Temple and Schur bounds for Mn₄ as a square

All 4 sites are Mn³⁺ (s = 2). H = Σ J Sᵢ·Sⱼ over 4 bonds (model values, cm⁻¹):
J = −9 on 3–4
J = 8 on 1–4
J = −8 on 1–2
J = 6 on 2–3
Bound E(S), the lowest energy of total spin S, and find the ground state's spin.

Bounds are rounded outwards (lower ones down, upper ones up), and the squared elements w and the terms of Schur's sum are rounded up. Errors and differences come from the printed numbers.

With S(…) summing spins, H is H₀ = −8 S₁·S₂ − 9 S₃·S₄ plus V = 8 S₁·S₄ + 6 S₂·S₃. If S(1,2) and S(3,4) have spins a and b, H₀ has Kambe's levels ε = −4 a(a+1) − 4.5 b(b+1) + 102. Piece by piece,
  8 S₁·S₄ ≥ −8×2×(2 + 1) = −48
  6 S₂·S₃ ≥ −6×2×(2 + 1) = −36
So V ≥ −48 − 36 = −84.

By Weyl, a sector's nth level is at least its nth ε − 84; ρ is this bound for n = 2. Its first Kambe state has ⟨H⟩ = η ≥ E, where each bond of V adds J × projection factors × the dot product of the groups it joins. V's squared elements w to other states follow from 6j symbols, and only nonzero ones are listed. Temple gives E ≥ η − Σw/(ρ − η) if η < ρ. The Schur complement gives E ≥ L if L < ρ and Σ w/(ε − 84 − L) ≤ η − L.

S = 0, 5 multiplets: (a, b) = (4, 4) at ε = −68, (3, 3) at 0, (2, 2) at 51, (1, 1) at 85, …
  η = −68 + 8×(1/2)×(1/2)×(−20) + 6×(1/2)×(1/2)×(−20) = −138, and ρ = −84.
  To (3, 3) at 0: w = (8 + 6)²×9/7 = 252
  Temple: E ≥ −138 − 252/54 ≥ −142.67.
  Schur: L = −142.33 works, as 252/58.33 ≤ 4.321 ≤ 4.33.

S = 1, 12 multiplets: (a, b) = (4, 4) at ε = −68, (3, 4) at −36, (4, 3) at −32, (3, 3) at 0, …
  η = −68 + 8×(1/2)×(1/2)×(−19) + 6×(1/2)×(1/2)×(−19) = −134.5, and ρ = −120.
  To (3, 4) at −36: w = (8 − 6)²×5/16 = 1.25
  To (4, 3) at −32: w = (8 − 6)²×5/16 = 1.25
  To (3, 3) at 0: w = (8 + 6)²×135/112 = 236.25
  Temple: E ≥ −134.5 − 238.75/14.5 ≥ −150.97.
  Schur: L = −138.93 works, as 1.25/18.93 + 1.25/22.93 + 236.25/54.93 ≤ 0.067 + 0.055 + 4.301 = 4.423 ≤ 4.43.

S = 2, 16 multiplets: (a, b) = (4, 4) at ε = −68, (3, 4) at −36, (4, 3) at −32, (2, 4) at −12, …
  η = −68 + 8×(1/2)×(1/2)×(−17) + 6×(1/2)×(1/2)×(−17) = −127.5, and ρ = −120.
  To (3, 4) at −36: w = (8 − 6)²×99/112 < 3.536
  To (4, 3) at −32: w = (8 − 6)²×99/112 < 3.536
  To (3, 3) at 0: w = (8 + 6)²×825/784 = 206.25
  Temple: E ≥ −127.5 − 213.322/7.5 ≥ −155.95, worse than Weyl's −152.
  Schur: L = −132.28 works, as 3.536/12.28 + 3.536/16.28 + 206.25/48.28 ≤ 0.288 + 0.218 + 4.272 = 4.778 ≤ 4.78.

S = 3, 17 multiplets: (a, b) = (4, 4) at ε = −68, (3, 4) at −36, (4, 3) at −32, (2, 4) at −12, …
  η = −68 + 8×(1/2)×(1/2)×(−14) + 6×(1/2)×(1/2)×(−14) = −117, and ρ = −120.
  To (3, 4) at −36: w = (8 − 6)²×45/28 < 6.429
  To (4, 3) at −32: w = (8 − 6)²×45/28 < 6.429
  To (3, 3) at 0: w = (8 + 6)²×165/196 = 165
  Temple fails, as η ≥ ρ.
  Schur: L = −123.72 works, as 6.429/3.72 + 6.429/7.72 + 165/39.72 ≤ 1.729 + 0.833 + 4.155 = 6.717 ≤ 6.72.

Diagonalization certifies −140.6876 ≤ E(0) ≤ −140.6875. Errors from that upper end, relative to η − E ≈ −138 + 140.6875 = 2.6875, with Schur and Ritz keeping the lowest Kambe states exactly:
  Weyl: ≥ −152 (421%)
  Temple: ≥ −142.67 (74%)
  1 state: ≥ −142.33 (61%), ≤ −138 (100%)
  2 states: ≥ −140.761 (2.7%), ≤ −140.55 (5.1%)
  3 states: ≥ −140.6904 (0.11%), ≤ −140.6820 (0.20%)
  4 states: ≥ −140.6878 (0.011%), ≤ −140.6873 (<0.01%)
Second-order perturbation theory, −138 − 252/68 ≈ −141.71, is too low by 38% of η − E.

For other spins Weyl gives E(4) ≥ −152 from (4, 4), E(5) ≥ −152 from (4, 4), E(6) ≥ −152 from (4, 4), E(7) ≥ −152 from (4, 4), E(8) ≥ −152 from (4, 4). Schur improves that to E(4) ≥ −120.74, E(5) ≥ −120.37, E(6) ≥ −120.22, E(7) ≥ −120.11 and E(8) ≥ −12.01. So S = 0 is lowest, by between −138.93 + 140.6875 = 1.7575 and −134.5 + 140.6876 = 6.1876 cm⁻¹.